Quantum free energy of three oscillators with biquadratic couplings at T = 1

With ħ and Boltzmann's constant 1, H = (p_x² + p_y² + p_z²)/2 + V on the whole of space, and V = (1/2)x² + (1/2)y² + (1/2)z² + (1/4)x²y² + (1/4)y²z² + (1/4)x²z². Bound F = −T ln Z, where Z = tr e^(−H/T).

Bounds are rounded outwards (lower ones down, upper ones up), and the gaps between them come from the printed numbers.

Take a Gaussian state centred at 0 with covariances [2/3, 0, 0; 0, 2/3, 0; 0, 0, 2/3] in position and [6/5, 0, 0; 0, 6/5, 0; 0, 0, 6/5] in momentum. By Wick, ⟨x²y²⟩ = 4/9, ⟨x²z²⟩ = 4/9, ⟨y²z²⟩ = 4/9, ⟨x²⟩ = 2/3, ⟨y²⟩ = 2/3 and ⟨z²⟩ = 2/3, so ⟨H⟩ = 9/5 + 1/9 + 1/9 + 1/9 + 1/3 + 1/3 + 1/3 = 47/15. The covariances' product has eigenvalues (n + ½)² = 4/5, 4/5, 4/5, and those Bose occupations give the entropy S = Σ[(n + 1)ln(n + 1) − n ln n] ≈ 2.4917. Any state has ⟨H⟩ − TS ≥ F (Gibbs–Bogoliubov), so F ≤ 0.6417.

Oscillator states |n,m,l⟩ of frequencies 4/3, 4/3 and 4/3 have ⟨H⟩ = (9/64)nm + (9/64)nl + (9/64)ml + (227/192)n + (227/192)m + (227/192)l + 427/256, whose lowest values are 1.668, 2.850, 2.850, 2.850, 4.033, 4.033, 4.033. By Peierls's inequality their Boltzmann factors sum to at most Z, so all those with n, m, l ≤ 9 together give F ≤ 0.6331.

From below, V = (1/2)x² + (1/2)y² + (1/2)z² + P with P = (1/4)(xy)² + (1/4)(yz)² + (1/4)(xz)² ≥ 0. Dropping P lowers every level, and leaves a harmonic well with floor 0 and ω² = 1, 1, 1. The floor plus Σ T ln(2 sinh(ω/2T)), about 0.0413 + 0.0413 + 0.0413, gives F ≥ 0.1239.

Now keep P, and let Π project on the harmonic well's states of few quanta. The levels of ΠHΠ bound F from above. Replacing P by the smaller PΠ(ΠPΠ)⁻¹ΠP (Bazley–Fox) bounds it from below, and changes only finitely many harmonic levels, so the rest sum exactly. Gaps are relative to the estimated mean energy above V's minimum, Δ ≈ 3.10.
quanta | states | F ≥ | F ≤ | gap/Δ | time
1 | 4 | 0.272 | 1.068 | 26% | <0.01 s
2 | 10 | 0.375 | 0.841 | 15% | <0.01 s
3 | 20 | 0.456 | 0.734 | 9.0% | <0.01 s
4 | 35 | 0.514 | 0.672 | 5.1% | 0.02 s
6 | 84 | 0.573 | 0.620 | 1.5% | 0.04 s
8 | 165 | 0.592 | 0.605 | 0.42% | 0.2 s
11 | 364 | 0.5983 | 0.6001 | 0.058% | 0.8 s
14 | 680 | 0.59918 | 0.59941 | 0.0074% | 3 s
With 20 states the first levels lie in [1.650, 1.654], [2.825, 2.835], [2.825, 2.835], [2.825, 2.835], [3.85, 4.07], [3.85, 4.07], [4.01, 4.44].

These are the bounds on F over a range of temperatures, with each simple method's parameters chosen anew.
T | harmonic: F ≥ | 680 states | Gaussian: F ≤ | Peierls: F ≤
2 | −4.097 | [−2.899, −2.829] | −2.699 | −2.716
1 | 0.123 | [0.599, 0.600] | 0.642 | 0.634
1/2 | 1.281 | [1.504, 1.505] | 1.517 | 1.515
1/4 | 1.486 | [1.644, 1.645] | 1.653 | 1.651